Inner projections for two particles on a sphere, with dipolar repulsion

Two spin-½ fermions on the surface of a sphere in ℝ³ have H = −½(∇₁² + ∇₂²) + V, with V = 8/r³ along the chord r, for unit radius. E is the lowest level of symmetry ³Dᵉ, whose states are functions of r times x₁y₁ − x₂y₂.

Bounds are rounded outwards (lower ones down, upper ones up). Gaps come from the printed numbers.

Write the state as f(r) times the free state with orbital momenta 0 and 2. On f, H = 3 + K + V, and means ⟨…⟩ have the weight r³(4 − r²) on [0, 2]. Here Krᵏ = ¼k(k + 6) rᵏ − k(k + 2) rᵏ⁻², so Kr = −3/r + (7/4)r and Kr² = −8 + 4r². Its levels are 0, 4, 10, … ⟨Krᵏ⟩ = 0 and ⟨r⟩ = 48/35 give ⟨r⁻¹⟩ = 4/5, ⟨r²⟩ = 2, ⟨r³⟩ = 64/21, ⟨r⁴⟩ = 24/5, ⟨r⁵⟩ = 256/33, ⟨r⁶⟩ = 64/5 and ⟨r⁷⟩ = 3072/143.

Schwarz's inequality gives V ≥ |g⟩⟨g|/⟨g²/V⟩ for any g. Choosing g = (K − ε)f makes this weaker repulsion solvable: it lifts as many of K's levels above ε as the quadratic form G = ⟨fg⟩ + ⟨g²/V⟩ has negative directions. Try f = 1, with Kf = 0 and 1/V = r³/8:
⟨r³f²⟩ = ⟨r³⟩ = 64/21.
So G = (8/21)ε² − ε, negative from 0 to 2.625. Hence E − 3 ≥ 2.625.

At ε = 2.933, one level must be lifted:
f = 1 − 0.8r − 3.6r²
g = 2.4/r + 25.867 + 0.9464r − 3.8412r²
⟨fg⟩ ≈ ⟨2.4/r + 23.947 − 28.3872r − 97.71952r² − 0.33408r³ + 13.82832r⁴⟩ ≈ −143.145
⟨g²/V⟩ ≈ ⟨0.72r + 15.5202r² + 84.20555r³ + 3.815412r⁴ − 24.72812r⁵ − 0.9088279r⁶ + 1.844352r⁷⟩ ≈ 143.126.
G ≈ −0.019 < 0, so E − 3 ≥ 2.933. Bazley's projection on 1, 2, 4, 8 and 16 of K's eigenfunctions gives 2.625, 2.9327, 2.93499, 2.935775 and 2.935827270.

Building f from the first n of 1, r, r², …, with Rayleigh–Ritz in the same, encloses E − 3. Gaps are relative to V's shift of this level, about 2.94.
n | lower | upper | gap | time
2 | 2.86 | 3.17 | 11% | 10 ms
3 | 2.9332 | 2.9381 | 0.17% | 10 ms
4 | 2.93574 | 2.93613 | 0.013% | 20 ms
6 | 2.935806 | 2.935866 | 0.0020% | 20 ms
8 | 2.9358265 | 2.9358278 | 4.4×10⁻⁵% | 40 ms
12 | 2.935827288 | 2.935827312 | 8.2×10⁻⁷% | 60 ms
So 5.935827288 ≤ E ≤ 5.935827312.